The Ising ferromagnet in a field on a two-dimensional net with coordination 2, 4 and 5, from its Lee–Yang zeros

The infinite net has sites A, B, C and D in each cell (r₁,r₂). The bonds are A–A(1,0), A–B, A–B(−1,0), A–D(0,−1), B–B(1,0), B–C, C–C(1,0), C–D and their translates, where a bare letter means cell 0. Relative to all spins up, each bond of unlike spins has weight u = e^(−2βJ) = 1/2, and each down spin z = e^(−2βh) = 1/2. Bound p = lim (ln Z)/N per site.

Bounds, including that on the zeros' angle, are rounded outwards (lower ones down, upper ones up). Gaps come from the printed numbers.

By Lee and Yang all zeros lie at z = e^(iθ), so p is the mean of g(x) = ½ ln(1/4 + (1/2)x) over x = 2 − 2cos θ in [0, 4], and g's derivatives alternate in sign. The cluster expansion p = Σ bₖzᵏ gives cₖ = ⟨cos kθ⟩ = −k bₖ, and then ⟨x⟩ = 2 − 2c₁, ⟨x²⟩ = 6 − 8c₁ + 2c₂, and so on.

A cell has one site of coordination 2, one site of coordination 4 and two sites of coordination 5, eight bonds, two triangles and three four-rings. Expanding the density of down spins on Weitz's tree of self-avoiding walks gives, per cell of four sites:
4b₁ = u² + u⁴ + 2u⁵, so c₁ = −3/32
4b₂ = (1/2)u⁴ + u⁵ + (5/2)u⁸ − u⁹ − 5u¹⁰, so c₂ = −67/2048
4b₃ = (4/3)u⁶ + u⁷ + u⁸ + u⁹ − 6u¹⁰ + 3u¹¹ − (2/3)u¹² − 23u¹³ + 5u¹⁴ + (56/3)u¹⁵, so c₃ ≈ −0.02101
4b₄ = u⁶ − (3/4)u⁸ + 7u⁹ + (1/2)u¹⁰ − 4u¹¹ − 2u¹² − 36u¹³ + u¹⁴ + 32u¹⁵ − (255/4)u¹⁶ + 29u¹⁷ + (291/2)u¹⁸ − 28u¹⁹ − (165/2)u²⁰, so c₄ ≈ −0.02073
4b₅ = u⁸ + 5u⁹ − (4/5)u¹⁰ + 2u¹¹ + 23u¹² − 27u¹³ − 71u¹⁴ − 31u¹⁵ − 65u¹⁶ + 82u¹⁷ + 304u¹⁸ − 135u¹⁹ − (459/5)u²⁰ + 616u²¹ − 264u²² − 912u²³ + 165u²⁴ + (2002/5)u²⁵, so c₅ ≈ −0.01437
The next cₖ are about −0.0154, −0.0151, −0.0160, −0.0161, −0.0163.

For k = 0, 1, …, the moments mₖ = ⟨xᵏ⟩ begin 1, 35/16, 6845/1024, 736033/32768, then about 78.9627, 285.029. The means of (4 − x)xᵏ begin 29/16, 2115/1024, 140127/32768, then about 10.8851, 30.8221. These means, and the rules and series below, use the unrounded cₖ.

A Gauss, Radau or Lobatto rule replaces the spectrum by a few weighted nodes with the same moments up to order K, fixing none, one or both ends of x's range as nodes. The others are the roots of a polynomial that is orthogonal under the weight which vanishes at those ends. The rule integrates a Hermite interpolant of g, whose remainder has one sign, so rules with a node at 0 give lower bounds and the others upper bounds.
K = 1: Lobatto gives (29/64) g(0) + (35/64) g(4) ≈ −0.3141 + 0.2217, so p ≥ −0.093.
   Gauss gives g(35/16), so p ≤ 0.148.
K = 2: Radau gives (389/1369) g(0) + (980/1369) g(1369/448) ≈ −0.197 + 0.206, so p ≥ 0.009.
   Radau gives 0.6336 g(1.140) + 0.3664 g(4) ≈ −0.063 + 0.149, so p ≤ 0.086.
K = 3: Lobatto gives 0.2037 g(0) + 0.51700 g(2.0704) + 0.2793 g(4) ≈ −0.1412 + 0.0649 + 0.1132, so p ≥ 0.036.
   Gauss, from the roots of 1991680x² − 8220256x + 4668285, gives 0.4552 g(0.6799) + 0.5448 g(3.447) ≈ −0.1201 + 0.1852, so p ≤ 0.066.
K = 4: Radau, from the roots of x² − 5.0724x + 5.2319, gives 0.1569 g(0) + 0.39916 g(1.441) + 0.44398 g(3.632) ≈ −0.109 − 0.006 + 0.161, so p ≥ 0.046.
   Radau, from the roots of x² − 3.127x + 1.204, gives 0.3524 g(0.4497) + 0.4244 g(2.677) + 0.22324 g(4) ≈ −0.131 + 0.098 + 0.091, so p ≤ 0.058.

Gaps are relative to the last row's midpoint, p ≈ 0.0523, and K = 9 is skipped.
K | p ≥ | p ≤ | gap/p
5 | 0.0498 | 0.0545 | 9.0%
6 | 0.0512 | 0.0533 | 4.0%
7 | 0.05186 | 0.05273 | 1.7%
8 | 0.05212 | 0.05251 | 0.75%
10 | 0.052283 | 0.052361 | 0.15%
These rules and 10 exact moments took 3 s. Up to K = 1 the lower rules don't beat the trivial p ≥ 0. The cluster expansion begins 3/64 + 67/16384 + 459/524288 + 43471/134217728 ≈ 0.05216. Over a range of z, until the bounds grow wide, K = 8 gives:
z | p ≥ | p ≤
1/10 | 0.009546 | 0.009547
1/4 | 0.024592 | 0.024594
1/2 | 0.05212 | 0.05251
3/4 | 0.078 | 0.092

The magnetization is M = ⟨(3/4)/(1/4 + (1/2)x)⟩. That function's derivatives have the opposite signs, so the K = 10 rules swap sides and give 0.8794 ≤ M ≤ 0.8811. The lowest node of the upper rule for p, x = 0.1025, proves that zeros come within 0.322 radians of z = 1.